Finite-size gap criteria for a qutrit chain with a matrix-product ground state

On an infinite chain with the states |0⟩, |1⟩, |2⟩, Ω has amplitudes ⋯A(s₁)A(s₂)⋯, where
A(0) = [[1,0], [−1,1]]
A(1) = [[0,1], [1,−1]]
A(2) = [[1,0], [0,−1]]
In H = Σhᵢ, each h projects 2 adjacent sites on the kernel of their density matrix in Ω. Bound the bulk gap Δ.

All bounds are rounded outwards (lower ones down, upper ones up). The percentage width comes from the printed bounds, as does the percentage after “at least”, which is rounded down.

The entries of A(s₁)A(s₂) give the 2-site states that occur in Ω:
(1,1): |00⟩ + |02⟩ − |10⟩ + |11⟩ + |20⟩ + |22⟩
(1,2): |01⟩ + |10⟩ − |11⟩ − |12⟩ + |21⟩
(2,1): −2|00⟩ + |01⟩ − |02⟩ + 2|10⟩ − |11⟩ + |12⟩ + |20⟩ − |21⟩
(2,2): |00⟩ − 2|01⟩ − |02⟩ − |10⟩ + 2|11⟩ + |12⟩ − |20⟩ + |21⟩ + |22⟩
They span 4 of 9 dimensions. Products of length 2 span all 2×2 matrices and 3 sites have exactly 4 zero-energy states. So on any longer stretch those differ only by their end indices, and Ω is the infinite chain's only one. The range of h is the orthogonal complement, spanned by these orthogonal vectors (squared norms in brackets):
φ₁ = |00⟩ − |11⟩ + |12⟩ (3)
φ₂ = |01⟩ − |02⟩ − |10⟩ (3)
φ₃ = |00⟩ + |01⟩ + |10⟩ + |11⟩ − |20⟩ − |21⟩ (6)
φ₄ = 2|00⟩ − |01⟩ − 2|02⟩ + |10⟩ + |11⟩ − |12⟩ + 3|20⟩ − 3|22⟩ (30)
φ₅ = |00⟩ − 2|01⟩ − 2|02⟩ − 2|11⟩ − 3|12⟩ − 3|21⟩ + 3|22⟩ (40)

H² is H plus anticommutators, and only those of overlapping terms can be negative. Projectors obey {h₁,h₂} ≥ −c(h₁ + h₂), where c² is the largest eigenvalue x < 1 of h₁h₂. Its distinct blocks with such an x above 0:
On the 27 states connected to |000⟩ h₁ and h₂ have ranks 15 and 15; x = 0.879
So c ≤ 0.938: H² ≥ (1 − 2c)H has coefficient −0.876 and fails.

Finite-size criteria. Let εₘ be the least nonzero level of m consecutive terms. Here ε₅ ≥ 0.0816, so for weights wⱼ the translates of (Σwⱼhⱼ)² sum to at least ε₅(Σwⱼ)²H/5, by Cauchy–Schwarz. That sum counts the products of terms n apart with weight qₙ = Σwⱼwⱼ₊ₙ. Compared with q₁H², it lacks only products of commuting terms, which are ≥ 0, and h² = h bounds its excess.
Knabe's flat weights: w = (1, 1, 1, 1, 1), q = (5, 4, 3, 2, 1), so 4H² + H ≥ (5²/5)·0.0816H, which is empty unless ε₅ > 1/5.
Gosset and Mozgunov's j(m + 1 − j): w = (5, 8, 9, 8, 5), q = (259, 224, 154, 80, 25), so 224H² + 35H ≥ (35²/5)·0.0816H, which is empty unless ε₅ > 1/7.

The transfer map E(X) = ΣA(s)XA(s)ᵀ is [[2,0,0,1], [−1,0,1,−1], [−1,1,0,−1], [2,−2,−2,3]] on X₁₁,X₁₂,X₂₁,X₂₂. From (x + 1)x(x − 1)(x − 5) = 0 its top eigenvalue is λ = 5, with left eigenvector L = [[2,−1], [−1,2]] and right R = [[1,−1], [−1,3]]. The next in modulus is 1, so the correlation length is 0.621.

Upper bound. Superpose, with phases zˣ = e^(ikx), the states in which site x has B in place of A, where B(0) = 2e₁₂, B(1) = 3e₂₁ + e₂₂, B(2) = 4e₂₁ − e₂₂ in matrix units eᵢⱼ. A term of H feels only the copies with B under it, and each φ contributes:
φ | N = ⟨φ|BA + zAB⟩ | tr(N†LNR)/‖φ‖²
φ₁ | (−2+z)e₁₁ + 2e₁₂ + (2−z)e₂₁ − 3e₂₂ | 68 − 18 cos k
φ₂ | 2e₁₁ + (−2−z)e₂₁ − e₂₂ | 20/3 + (8/3) cos k
φ₃ | 3ze₁₁ + ze₁₂ + (−1+3z)e₂₁ + (−1+z)e₂₂ | 8/3 − (2/3) cos k
φ₄ | (−6−z)e₁₁ + (10+12z)e₁₂ + (3+2z)e₂₁ + (−2−6z)e₂₂ | 290/3 + (277/3) cos k
φ₅ | (−6−18z)e₁₁ + (10+3z)e₁₂ + (4+z)e₂₁ + (−13+3z)e₂₂ | 509/5 + (911/20) cos k
The sum 1379/5 + (7313/60) cos k, over λ²tr(LR) = 250, is the energy per site: 1847/3000 at k = π. Less their component 1/50 along Ω, copies 0,1,2,3 sites apart overlap by 1.80, −441/2500, −33/2500, 0.00984, and the Fourier sum of all overlaps is the squared norm per site, 5261/2500. So Δ ≤ 0.293. The single mode Σₓe^(ikx)(Oₓ − ⟨O⟩)Ω with O = |2⟩⟨0| and k = π gives 105/212. Optimizing B on 1, 2, 3, 4, 5 sites (8, 24, 72, 216, 648 parameters, 2 s) gives Δ ≤ 0.280, 0.2611, 0.2584, 0.2581, 0.2580 at k = π.

The lower bounds from each length follow, but no length makes a finite-size criterion positive. A semidefinite program also finds a γ for which H² − γH splits into positive m-term pieces and positive distant products, so Δ ≥ γ.
m | largest matrix | εₘ ≥ | unknowns in the program | γ | seconds
2 | 27 | 0.0626 | 15 | fails (≈ −0.080) | 0.01
3 | 81 | 0.0730 | 276 | 0.233 | 0.1
4 | 243 | 0.0800 | 3003 | 0.2560 | 8
5 | 729 | 0.0816 | – | not run | 0.4

So 0.2560 ≤ Δ ≤ 0.2580, a width of 0.78% of the upper bound. The level ε₅ ≤ 0.0817, with ≈0, 1, 9, 50, 40% of its energy on successive terms, lies at least 68% below Δ: the ends put it inside the bulk gap.

Multiplying A(1) by t and rebuilding h gives these brackets, from γ on 3 terms and B on 4 sites:
t | correlation length | Δ
1/3 | 2.03 | 0.0235 to 0.0541
1/2 | 1.29 | 0.0661 to 0.116
1 | 0.621 | 0.233 to 0.259
2 | 0.859 | 0.0918 to 0.114
3 | 0.947 | 0 to 0.0352